Band minimum with Rashba spin–orbit coupling, in a square lattice with plane group p4mm

A spin-½ particle in the infinite plane has H = p² + 0.8 p₁σy − 0.8 p₂σx + V, where p₁ and p₂ are the components of −i∇ along ∇x and across it (on the side of ∇y), and

V = −0.6 C₁ + 0.6 C₂
C₁ = cos x + cos y
C₂ = cos 3x cos y + cos x cos 3y

Lengths are in units of a/2π and energies of (2πħ/a)²/2m, for a square of side a. Reciprocal vectors G = (h, j) have integer entries, and |G|² = h² + j². Bound its least energy E₁ over all Bloch vectors.

Bounds are rounded outwards (lower ones down, upper ones up), and squared distances are rounded up. Percentages come from the printed numbers.

Term by term V ≥ −(0.6×2 + 0.6×2) = −2.4, and subdividing the cell proves V ≥ v = −1.46. First bound E₀, the least energy of p² + V, whose eigenfunction is positive and so fully symmetric.

function | t = p² | mean square
f₁ = 1 | 0 | 1
f₂ = cos x + cos y | 1 | 1
f₃ = cos x cos y | 2 | 1/4
f₄ = cos 2x + cos 2y | 4 | 1
f₅ = cos 2x cos y + cos x cos 2y | 5 | 1/2
f₆ = cos 3x + cos 3y | 9 | 1
f₇ = cos 3x cos y + cos x cos 3y | 10 | 1/2
f₈ = cos 3x cos 2y + cos 2x cos 3y | 13 | 1/2
f₉ = cos 4x cos y + cos x cos 4y | 17 | 1/2

C₁f₁ = f₂
C₂f₁ = f₇
Vf₁ = −0.6 f₂ + 0.6 f₇
C₁f₂ = f₁ + 2 f₃ + (1/2) f₄
C₂f₂ = (1/2) f₅ + (1/2) f₆ + (1/2) f₈ + (1/2) f₉
Vf₂ = −0.6 f₁ − 1.2 f₃ − 0.3 f₄ + 0.3 f₅ + 0.3 f₆ + 0.3 f₈ + 0.3 f₉

Orthogonal to f₁ and f₂, p² + V ≥ t + v ≥ 2 − 1.46 = 0.54. So E = −0.398 is a lower bound if the Schur complement of p² + V − E on f₁ and f₂ is nonnegative. Each other function lowers that by at most the product of its couplings over t + v − E, which leaves [[a, b], [b, c]], with
a = 0.398 − 0.18/8.938 ≥ 0.3778
c = 1.398 − 0.36/0.938 − 0.09/2.938 − 0.045/3.938 − 0.09/7.938 − 0.045/11.938 − 0.045/15.938 ≥ 0.9542
b = −0.6
As a > 0 and ac ≥ b², E₀ ≥ −0.398. From above, f₁ + u f₂ has energy (−1.2 u + u²)/(1 + u²), and u = 0.47 gives E₀ ≤ −0.281. More functions give −0.3323 ≤ E₀ ≤ −0.3322.

Without V the least energy is min [p² − 0.8 |p|] = −0.16, so E₁ ≥ −1.620. Multiplying the minimizing spinor plane wave by that eigenfunction gives E₁ ≤ E₀ − 0.16 ≤ −0.492. Completing squares, H = (p₁ + 0.4σy)² + (p₂ − 0.4σx)² − 0.32 + V. A gauge field, even a matrix one, can't bring the kinetic energy below that of the spinor's modulus, so this diamagnetic inequality gives E₁ ≥ E₀ − 0.32 ≥ −0.653. Or give a share s of p² to the spin terms and the rest to V, and add the two parts' least energies. These rows include the best of s = 0.1, 0.2, …, 0.9:

s | spin part ≥ | lattice part ≥ | E₁ ≥
0.3 | −0.534 | −0.430 | −0.964
0.5 | −0.320 | −0.525 | −0.845
0.7 | −0.229 | −0.661 | −0.890

V's symmetries, with the spin turned to match, and time reversal leave 1/8 of the zone, a triangle with corners Γ = (0, 0), X = (1/2, 0) and M = (1/2, 1/2). Keep 138 spinor waves, and use H ≥ p² − 0.8 |p| − 1.46 on the rest, with |p| ≥ |G| − max |k|, in a Schur complement at energy 0.5, to get a lower matrix. Cut the domain into cells, and let μ be the lower matrix's least eigenvalue at k, which is at most the lowest band there. For any point c, μ − |k − c|² is concave in k, so its least value at the corners bounds the whole cell. With rounded entries, eight triangles give E₁ ≥ −0.592:

corners | μ there | c | squared distance to c | least difference
Γ, (1/4, 0), (1/4, 1/4) | −0.508, −0.550, −0.572 | (0.21, 0.17) | 0.073, 0.031, 0.008 | −0.581
(1/4, 0), (3/8, 1/8), (1/4, 1/4) | −0.550, −0.566, −0.572 | (0.27, 0.17) | 0.030, 0.014, 0.007 | −0.580
(1/4, 0), X, (3/8, 1/8) | −0.550, −0.548, −0.566 | (0.37, 0.07) | 0.020, 0.022, 0.004 | −0.570
(1/4, 1/4), (3/8, 1/8), (1/2, 1/4) | −0.572, −0.566, −0.578 | (0.39, 0.25) | 0.020, 0.016, 0.013 | −0.592
(1/4, 1/4), (3/8, 1/4), (3/8, 3/8) | −0.572, −0.578, −0.582 | (0.34, 0.33) | 0.015, 0.008, 0.004 | −0.587
(3/8, 1/8), X, (1/2, 1/4) | −0.566, −0.548, −0.578 | (0.49, 0.18) | 0.017, 0.033, 0.005 | −0.583
(3/8, 1/4), (1/2, 1/4), (3/8, 3/8) | −0.578, −0.578, −0.582 | (0.43, 0.32) | 0.008, 0.010, 0.007 | −0.589
(3/8, 3/8), (1/2, 1/4), M | −0.582, −0.578, −0.569 | (0.47, 0.36) | 0.010, 0.013, 0.021 | −0.592

Ritz's value at (23/64, 23/64), found by the bisection below, gives E₁ ≤ −0.581166. The slack is the distance to the best upper bound, as a share of E₀ − E₁ ≈ 0.249. Now bisect the worst cell repeatedly, each half keeping its parent's bound if that is better. Here the corner values and distances aren't rounded.

method | E₁ ≥ | slack | time
diamagnetic | −0.653 | 29% | –
sharing, s = 0.5 | −0.845 | 106% | –
one triangle | −0.665 | 34% | 21 ms
eight triangles | −0.5906 | 3.8% | 0.2 s
30 triangles | −0.58167 | 0.20% | 0.8 s
120 triangles | −0.581218 | 0.021% | 3.3 s

So −0.581218 ≤ E₁ ≤ −0.581166. At Γ the band is at least −0.508, so the minimum isn't there. The spin terms gain between 1.55 and 1.56 times what they do without V. At other couplings:

spin–orbit terms times | E₀ − E₁ | without V | a near-best k
0.5 | [0.059, 0.060] | 0.040 | (0.16, 0.16)
1 | [0.248, 0.250] | 0.160 | (0.36, 0.36)
1.5 | [0.530, 0.531] | 0.360 | (0.50, 0.50)